Onsager's lower bound for W⁶⁵⁺

W⁶⁵⁺ (fluorine-like tungsten) has 9 electrons and a fixed nucleus, with H = Σᵢ(−½∇ᵢ² − 74/rᵢ) + W (continuum, nonrelativistic, atomic units), where W sums 1/rᵢⱼ over 36 pairs. Bound its lowest energy E by replacing W with a one-electron potential.

Bounds are rounded outwards (lower ones down, upper ones up). Gaps and percentages come from the printed numbers.

The Hartree–Fock determinant 1s² 2s² 2p⁵ ²P° gives E ≤ −9750.7. Its repulsion, 505.5, is a spherical Hartree energy of 618.1 less X = 112.6 for exchange and self-interaction. Dropping W leaves hydrogenic shells with 2 and 7 electrons, so E ≥ −74²(2/2 + 7/8) = −10267.5.

Smear each electron into a unit cloud ∝ exp(−|x − xᵢ|²/s²). By Newton's theorem two clouds repel by at most 1/rᵢⱼ, and the 9 clouds minus any screening charge σ have positive Coulomb energy, a square that we drop. If σ is a sum of Gaussians with charges q and radii a,

W ≥ Σᵢu(rᵢ) − D,  u(r) = Σq erf(r/√(a² + s²))/r − 1/(√(2π)s),  D = ΣΣqq′/√(π(a² + a′²)).

The electrons are now independent, so E is at least the sum of the 9 lowest levels of −½∇² − 74/r + u, less D. One Gaussian, with q = 8.72, a = 0.059 and s = 0.029, makes u = 8.72 erf(r/√0.004322)/r − 1/(0.029√(2π)) and D = 8.72²/(0.059√(2π)) ≤ 514.16. Sturm counts bound the levels from below, per electron: 1s² −2607.91, 2s² −598.70, 2p⁵ −588.35, so E ≥ −9354.97 − 514.16 ≥ −9869.2.

Mean radii run from 0.020 to 0.085, so let each electron take, at each r, the allowed s that makes u largest. Each row refits the parameters (the first four rows start from the later ones), and its gap is measured from −9750.7.

Gaussians in σ | total charge | allowed widths | E ≥ | gap | gap/X | seconds
1 | 8.72 | 0.029 | −9869.2 | 118.5 | 1.05 | 0.6
3 | 9.01 | 0.028 | −9867.1 | 116.4 | 1.03 | 0.3
3 | 9 | 0.02, 0.038 | −9851.7 | 101.0 | 0.897 | 0.6
3 | 8.99 | 0.017, 0.029, 0.047 | −9847.5 | 96.8 | 0.860 | 0.4
1 | 8.31 | all | −9852.8 | 102.1 | 0.907 | 0.3
2 | 8.87 | all | −9843.3 | 92.6 | 0.822 | 0.4
3 | 8.98 | all | −9843.1 | 92.4 | 0.821 | 1

Of the first row's gap, more Gaussians alone remove 1.8%, free widths alone 14%, and both 22%.

With the single width 0.028, (q, a) = (1.13, 0.029), (3.5, 0.054), (4.38, 0.08) gives D ≤ 521.40 and, per electron, the lower bounds 1s² −2604.60, 2s² −598.37, 2p⁵ −587.94, so E ≥ −9345.64 − 521.40 ≥ −9867.1.

The last row's (q, a) = (1.44, 0.019), (3.4, 0.049), (4.14, 0.09) gives D ≤ 546.88 (the unrounded sum of self-energies near 43.5, 94.1, 76.0 and cross terms near 105, 73.1, 155). At a few radii, with one term for each Gaussian and the smeared electron's self-energy last, adding the terms as rounded:

r | best s | u(r) | screened charge 74 − ru
0.01 | 0.014 | 65 + 74 + 51 − 28 = 162 | 72.4
0.02 | 0.017 | 53 + 70 + 50 − 23 = 150 | 71.0
0.05 | 0.028 | 27.7 + 53.7 + 45.3 − 14.2 = 112.5 | 68.4
0.1 | 0.049 | 14.3 + 32.6 + 34.5 − 8.1 = 73.3 | 66.7
0.2 | 0.10 | 7.2 + 16.8 + 20.0 − 4.0 = 40.0 | 66.0

Its lowest levels, beside those of the bare nucleus:

subshell | electrons | −74²/2n² | level ≥ | running sum
1s | 2 | −2738 | −2589.07 | −5178.14
2s | 2 | −685 | −595.57 | −6369.28
2p | 5 | −685 | −585.38 | −9296.18

So E ≥ −9296.18 − 546.88 ≥ −9843.1, and the gap of 92.4 is 0.95% of the upper bound's size and 18% of the repulsion. Deleting each Gaussian in turn, without refitting, costs 36, 91 and 75.

Evaluating each step in the determinant splits the gap (uncertified):

source | first row | last row
smearing | 65.63 | 44.83
square: clouds about their spherical mean | 50.15 | 47.06
square: that mean minus σ | 2.02 | 0.02
the rest: orbital relaxation, mesh and rounding | 0.70 | 0.49

The hole energy, u minus the potential of σ, stands in for exchange. Per electron:

orbital | ⟨r⟩ | s there | exchange | hole energy | ratio
1s | 0.020 | 0.017 | −25.1 | −37.6 | 1.5
2s | 0.085 | 0.042 | −8.74 | −15.8 | 1.8
2p | 0.071 | 0.036 | −8.97 | −18.1 | 2.0

Summed over the determinant's electrons, hole energies overshoot exchange by 25 and 60 in shells n = 1 and 2. The gap is 16% of the 2p orbital's binding energy, 580.